Bose–Hubbard model on the honeycomb lattice with second neighbours at fixed chemical potential: moment bootstrap

Each site of the infinite honeycomb lattice with second neighbours (short bonds to first and long bonds to second neighbours) holds any number of bosons, n = b†b. A site has 3 short bonds and 6 long bonds.
H = −Σ_short (b_i†b_j + h.c.) − ½ Σ_long (b_i†b_j + h.c.) + 4 Σ n_i(n_i − 1) − 6 Σ n_i.
Bound e, the lowest energy per site over all particle numbers.

Bounds and proved ranges are rounded outwards (lower ends down, upper ends up). Gaps come from the rounded bounds.

For a first lower bound, dropping (b_i − b_j)†(b_i − b_j) ≥ 0 from every bond leaves 4n(n − 1) − 12n on each site. For n = 0, 1, 2, … this convex function starts 0, −12, −16, −12, 0, so e ≥ −16.

Trial states give the upper bounds −11.613 from a mean-field product with ⟨n⟩ = 1.80 and |⟨b⟩| = 1.25; −11.650 from a product of clusters of 4 sites.

The bootstrap works with the moments of a large periodic lattice's ground state, which stays a ground state when averaged over the space group, complex conjugation and the global phase. Let 1 be a neighbour of site 0 across a short bond and 2 be a neighbour across a long bond, and average over the choices. Then
e = −6⟨n⟩ + 4⟨b†²b²⟩ − 3⟨b₀†b₁⟩ − 3⟨b₀†b₂⟩.
Minimizing this under constraints that the ground state obeys gives a lower bound. For any operators O, the matrix ⟨O†O′⟩ is positive (positivity), and ⟨[H, O]⟩ = 0 (stationarity). As no O can lower the energy, the matrix G(O, O′) = ½⟨O†[H, O′] + O′†[H, O]⟩ is positive too (stability). For example,
G(b, b) = 6⟨n⟩ − 8⟨b†²b²⟩ + 3⟨b₀†b₁⟩ + 3⟨b₀†b₂⟩
G(b†, b†) = −6 + 10⟨n⟩ + 8⟨b†²b²⟩ − 3⟨b₀†b₁⟩ − 3⟨b₀†b₂⟩
G(n, n) = 3⟨b₀†b₁⟩ + 3⟨b₀†b₂⟩
G(b², b²) = 4⟨b†²b²⟩ − 16⟨b†³b³⟩ + 6⟨b₀†²b₀b₁⟩ + 6⟨b₀†²b₀b₂⟩
G(b†b², b†b²) = −2⟨b†²b²⟩ − 18⟨b†³b³⟩ − 8⟨b†⁴b⁴⟩ + 6⟨b₀†²b₀b₁⟩ + 6⟨b₀†²b₀b₂⟩ + 3⟨b₀†³b₀²b₁⟩ + 3⟨b₀†³b₀²b₂⟩
G(b†², b†²) = −8 + 80⟨n⟩ + 92⟨b†²b²⟩ + 16⟨b†³b³⟩ − 12⟨b₀†b₁⟩ − 12⟨b₀†b₂⟩ − 6⟨b₀†²b₀b₁⟩ − 6⟨b₀†²b₀b₂⟩
G(b, b†b²) = −2⟨b†²b²⟩ − 8⟨b†³b³⟩ + 3⟨b₀†²b₀b₁⟩ + 3⟨b₀†²b₀b₂⟩

The first rung is positivity for the operators 1, b₀², b₀³, and b, b† and n on site 0 and its 9 neighbours. Later rungs add stationarity and stability, which grow with the moments in use, and these groups of operators with their adjoints (not counting any that the first rung has):
hops (18 operators): b_i†b_j, n_j on bonds at site 0
cubics (92 operators): b_i, n_i b_i, n_i b_j, b_i†b_j² on the hops' bonds
pairs (37 operators): b_i², b_i b_j there
quartics (55 operators): b_i†²b_i², b_i†²b_i b_j, n_i n_j there
integers: ⟨O†(n₀ − m)(n₀ − m − 1)O′⟩ is positive, for m = 0…3 and O of degree 2 or less
Each dual certificate is checked in interval arithmetic. Its residual is controlled by a priori bounds ⟨b†ᵏbᵏ⟩ ≤ 2.5, 3.8, 4.6, 5.6, … for k = 1, 2, …, which follow from G(bᵏ, bᵏ) ≥ 0.

Each row keeps the earlier constraints. Where there was a choice, the first column shows the gap that each candidate would leave, and the best was taken. Gaps to −11.650 are relative to the size of the best trial state's hopping energy, which is 9.45.
gap if added | added | moments | largest matrix | e ≥ | gap | seconds (other candidates excluded)
– | first rung | 15 | 11 | −16.001 | 46% | 0.03
– | stationarity and stability | 27 | 11 | −16.001 | 46% | 0.05
hops 7.2%, cubics 9.9%, pairs 46%, quartics 29%, integers 46% | hops | 261 | 29 | −12.332 | 7.2% | 0.4
cubics 4.5%, pairs 4.9%, quartics 3.5%, integers 7.2% | quartics | 726 | 84 | −11.981 | 3.5% | 2
cubics 3.1%, pairs 3.5%, integers 3.4% | cubics | 2051 | 84 | −11.939 | 3.1% | 26
pairs 3.0%, integers 3.1% | pairs | 2051 | 84 | −11.938 | 3.0% | 29
– | integers | 2051 | 84 | −11.938 | 3.0% | 33
The last rung has 117 stationarity equations. Its gap is 5.2% without stability, 4.5%* without quartics, 3.9% without hops, 3.4% without cubics, 3.1% without stationarity, 3.1% without pairs and still 3.0% without integers. An asterisk means that the solver stalled short of the optimum, and the entry is the best that was certified with those constraints or some of them.

Some optimal moments of the first and last rungs follow. They are uncertified, and quantities at an optimum use their unrounded values. Extremizing a moment on the last rung, with the energy held below the best trial state's, proves a range for it. A dash marks a first-rung moment that isn't in e, or a range that wasn't calculated.
moment | first rung | last rung | proved range
⟨n⟩ | 2.00 | 1.81 | 1.69 to 1.89
⟨b†²b²⟩ | 2.00 | 2.14 | 1.83 to 2.35
⟨b₀†b₁⟩ | 2.00 | 1.61 | 1.43 to 1.68
⟨b₀†b₂⟩ | 2.000 | 1.599 | –
⟨n₀n₁⟩ | – | 3.195 | –
⟨b†³b³⟩ | – | 1.492 | –
At the last optimum, G(b, b†b²)² ≤ G(b, b) G(b†b², b†b²) reads 2.00² ≤ 3.36 × 4.62. The density is strictly between 1 and 2, which excludes a Mott insulator of integer filling. In all, −11.938 ≤ e ≤ −11.650. Fitted to the last rung's moments, the operator A ≈ b₀ + 0.58n₀b₀ − 0.3 Σ_short b_j − 0.097 Σ_long b_j + 0.026n₀ Σ_short b_j + 0.017n₀ Σ_long b_j − 0.1 Σ_short n_j b_j − 0.026 Σ_long n_j b_j has ⟨A†A⟩ = 0.00025 before rounding, against 1.8 for its first term alone, so its square is a nearly tight constraint.

With stationarity, stability, hops, quartics and cubics added, at other chemical potentials:
coefficient of Σ n | e ≥ | trial state's e | ⟨n⟩
−2 | −5.74 | −5.50 | 1.16 to 1.37
−4 | −8.58 | −8.31 | 1.43 to 1.63
−8 | −15.83 | −15.51 | 1.96 to 2.15
−10 | −20.23 | −19.89 | 2.22 to 2.41